Nucleation of superconductivity in a film in a stepped magnetic field

The linearized Ginzburg–Landau operator H = −∂²/∂x² + (−i∂/∂y − A(x))² + V(x) acts in the continuum strip, with ∂ψ/∂x = 0 at x = 0 and ∂ψ/∂x = −½ψ at x = 2. The field B = A′ is 0 for 0 < x < 0.5 and 2 for 0.5 < x < 2, and A(0) = 0. V is −0.5 for 0.5 < x < 2, and otherwise 0. Enclose E, the bottom of the spectrum.

Bounds are rounded outwards (lower ones down, upper ones up), and the least values of G and the parabolas' minima are rounded down. Gaps come from the printed numbers.

Here A = 0 and 2x − 1 in turn. For ψ = e^(iky)f(x), the potential for f is (A − k)² + V, with lowest level E(k).

From above, take f = 35 − 4x − 4x² on 0 < x < 2.
x | ∫f² | ∫f′² | ∫Af² | ∫A²f²
0 to 0.5 | 5671/10 | 56/3 | 0 | 0
0.5 to 2 | 8493/10 | 312 | 18423/20 | 104427/70
The best k is ⟨A⟩ ≈ 0.6503, with energy 0.2335 + 1.0532 − 0.4229 − 0.2571 (the last from V and the boundary), so E ≤ 0.607.

At k = 0.5, for any continuous F, expanding ∫(f′ + Ff)² ≥ 0 bounds E(k) by the least of G = F′ − F² + (A − 0.5)² + V.
x | F | G | least
0 to 0.25 | 0.16x | 0.41 − 0.0256x² | 0.408
0.25 to 0.5 | 0.16x | 0.41 − 0.0256x² | 0.403
0.5 to 0.75 | −0.42 + x | 2.5736 − 5.16x + 3x² | 0.391
0.75 to 1 | −0.45 + 1.04x | 2.5875 − 5.064x + 2.9184x² | 0.390
1 to 1.25 | −0.41 + x | 2.5819 − 5.18x + 3x² | 0.401
1.25 to 1.5 | 0.09 + 0.6x | 2.3419 − 6.108x + 3.64x² | 0.394
1.5 to 1.75 | 1.53 − 0.36x | −0.9509 − 4.8984x + 3.8704x² | 0.409
1.75 to 2 | 4.89 − 2.28x | −24.4421 + 16.2984x − 1.1984x² | 0.410
The boundary terms have the right sign, as F(0) = 0 ≥ 0 and F(2) = 0.33 ≤ 0.5, so E(0.5) ≥ 0.390, against an uncertified estimate of 0.556.

A ranges from 0 to 3, and beyond those k the potential only rises. In between, E(k) − k² is a minimum of functions linear in k, so it's concave and lies above its chords. Fine step potentials bound E(k) at each node:
k | E(k) ≥ | parabola below E back to the last node (rounded) | its minimum
0 | 0.738 | – | –
0.5 | 0.556 | k² − 0.8640k + 0.7380 | 0.551 at 0.43
0.6 | 0.556 | k² − 1.1000k + 0.8560 | 0.553 at 0.55
0.8 | 0.583 | k² − 1.2650k + 0.9550 | 0.554 at 0.63
1.3 | 0.740 | k² − 1.7860k + 1.3718 | 0.574 at 0.89
3 | 2.177 | k² − 3.4547k + 3.5411 | 0.557 at 1.73
The weakest stretch, 0 to 0.5, gives E ≥ 0.551.

Finite elements at k = 0.549 give E ≤ 0.554877. Adding nodes where the bound is weakest, with each E(k) bounded to five places:
nodes | weakest k | lower | gap/max abs(B) | seconds
2 | 1.26 | −0.9 | 0.73 | 0.04
4 | 0.82 | 0.508 | 0.023 | 0.07
7 | 0.55 | 0.5535 | 6.9e-4 | 0.1
10 | 0.55 | 0.554781 | 4.8e-5 | 0.2
With 10 nodes, the parabolas stay above the unrounded upper bound outside [0.5, 0.6], so any minimizing k lies there.

At k = 0.549, ⟨x⟩ ≈ 0.67, ⟨(A − k)²⟩ ≈ 0.501 and E″ ≈ 1.0, and the regions hold 0.4184 and 0.5816 of the state (uncertified).